Finite-size gap criteria for an anisotropic spin-½ ladder with an exact ground state

On an infinite chain with the rung singlet |s⟩ and the rung triplets |+⟩, |0⟩, |−⟩, Ω has amplitudes ⋯A(s₁)A(s₂)⋯, where
A(s) = [[1,0], [0,1]]
A(+) = [[0,18], [0,0]]
A(0) = [[1,0], [0,−1]]
A(−) = [[0,0], [−1,0]]
In H = Σhᵢ, each h projects 2 adjacent sites on the kernel of their density matrix in Ω. Bound the bulk gap Δ.

All bounds are rounded outwards (lower ones down, upper ones up). The factor after “at least” comes from the printed bounds, and is rounded down.

The entries of A(s₁)A(s₂) give the 2-site states that occur in Ω:
(1,1): |ss⟩ + |s0⟩ − 18|+−⟩ + |0s⟩ + |00⟩
(1,2): 18|s+⟩ + 18|+s⟩ − 18|+0⟩ + 18|0+⟩
(2,1): −|s−⟩ + |0−⟩ − |−s⟩ − |−0⟩
(2,2): |ss⟩ − |s0⟩ − |0s⟩ + |00⟩ − 18|−+⟩
They span 4 of 16 dimensions. Products of length 1 span all 2×2 matrices and 2 sites have exactly 4 zero-energy states. So on any longer stretch those differ only by their end indices, and Ω is the infinite chain's only one. The range of h is the orthogonal complement, spanned by these orthogonal vectors (squared norms in brackets):
φ₁ = |++⟩ (1)
φ₂ = |−−⟩ (1)
φ₃ = |ss⟩ − |00⟩ (2); φ₄ = |s0⟩ − |0s⟩ (2); φ₅ = 9|ss⟩ + |+−⟩ + 9|00⟩ + |−+⟩ (164); φ₆ = 9|s0⟩ + |+−⟩ + 9|0s⟩ − |−+⟩ (164)
φ₇ = |s+⟩ − |+s⟩ (2); φ₈ = |+0⟩ + |0+⟩ (2); φ₉ = |s+⟩ + |+s⟩ + |+0⟩ − |0+⟩ (4)
φ₁₀ = |s−⟩ + |0−⟩ (2); φ₁₁ = |−s⟩ − |−0⟩ (2); φ₁₂ = |s−⟩ − |0−⟩ − |−s⟩ − |−0⟩ (4)

H² is H plus anticommutators, and only those of overlapping terms can be negative. Projectors obey {h₁,h₂} ≥ −c(h₁ + h₂), where c² is the largest eigenvalue x < 1 of h₁h₂. Its distinct blocks with such an x above 0:
On the 20 states connected to |sss⟩ h₁ and h₂ have ranks 14 and 14; (1681x − 400)²(x − 1)¹⁰ = 0; x = 400/1681
On the 15 states connected to |ss+⟩ h₁ and h₂ have ranks 11 and 11; (1681x − 400)(x − 1)⁸ = 0; x = 400/1681
So c ≤ 20/41: H² ≥ (1 − 2c)H gives Δ ≥ 1/41.

Finite-size criteria. Let εₘ be the least nonzero level of m consecutive terms. Here ε₂ ≥ 21/41, so for weights wⱼ the translates of (Σwⱼhⱼ)² sum to at least ε₂(Σwⱼ)²H/2, by Cauchy–Schwarz. That sum counts the products of terms n apart with weight qₙ = Σwⱼwⱼ₊ₙ. Compared with q₁H², it lacks only products of commuting terms, which are ≥ 0, and h² = h bounds its excess.
Knabe's flat weights: w = (1, 1), q = (2, 1), so H² + H ≥ (2²/2)·21/41H, and Δ ≥ 1/41.

The transfer map E(X) = ΣA(s)XA(s)ᵀ is [[2,324], [1,2]] on X₁₁,X₂₂ and 0 on X₁₂ (likewise transposed). From (x + 16)x²(x − 20) = 0 its top eigenvalue is λ = 20, with left eigenvector L = diag(1, 18) and right R = diag(18, 1). The next in modulus is −16, so the correlation length is 4.48.

Upper bound. Superpose, with phases zˣ = e^(ikx), the states in which site x has B in place of A, where B(s) = e₂₂, B(+) = 0, B(0) = −e₂₂, B(−) = −e₂₁ in matrix units eᵢⱼ. A term of H feels only the copies with B under it, and each φ with N ≠ 0 contributes:
φ | N = ⟨φ|BA + zAB⟩ | tr(N†LNR)/‖φ‖²
φ₅ | −18ze₁₁ + 18ze₂₂ | 2916/41
φ₆ | −18ze₁₁ − 18ze₂₂ | 2916/41
φ₇ | −18ze₁₂ | 162
φ₈ | −18ze₁₂ | 162
φ₁₂ | −2ze₂₁ | 324
The sum 32400/41, over λ²tr(LR) = 14400, is the energy per site: 9/164 at k = π. Less their component 1/2 along Ω, copies 0,1,2,3 sites apart overlap by 1/4, −1/5, 4/25, −16/125, and the Fourier sum of all overlaps is the squared norm per site, 9/4. So Δ ≤ 1/41. The single mode Σₓe^(ikx)(Oₓ − ⟨O⟩)Ω with O = Sᶻ and k = π gives 1/41. Optimizing B on 1, 2, 3, 4 sites (12, 48, 192, 768 parameters, 5 s) gives Δ ≤ 1/41, 1/41, 1/41, 1/41 at k = π.

The lower bounds from each length follow. A semidefinite program also finds a γ for which H² − γH splits into positive m-term pieces and positive distant products, so Δ ≥ γ.
m | largest matrix | εₘ ≥ | Knabe | unknowns in the program | γ | seconds
2 | 20 | 21/41 | 1/41 | 24 | 1/41 | 0.05
3 | 70 | 0.3101 | none | – | not run | 0.02
4 | 252 | 0.2107 | none | – | not run | 0.09
5 | 924 | 0.1550 | none | – | not run | 2

So Δ = 1/41 exactly. The level ε₅ exceeds Δ by a factor of at least 6.3.

Multiplying A(s) by t and rebuilding h gives these brackets, from γ on 2 terms and B on 3 sites:
t | correlation length | Δ
1/3 | 8.09 | 0.00371 to 0.00759
1/2 | 7.19 | 0.00753 to 0.00960
1 | 4.48 | 0.0243 to 0.0244
2 | 1.75 | 0.114 to 0.143
3 | 0.798 | 0.271 to 0.445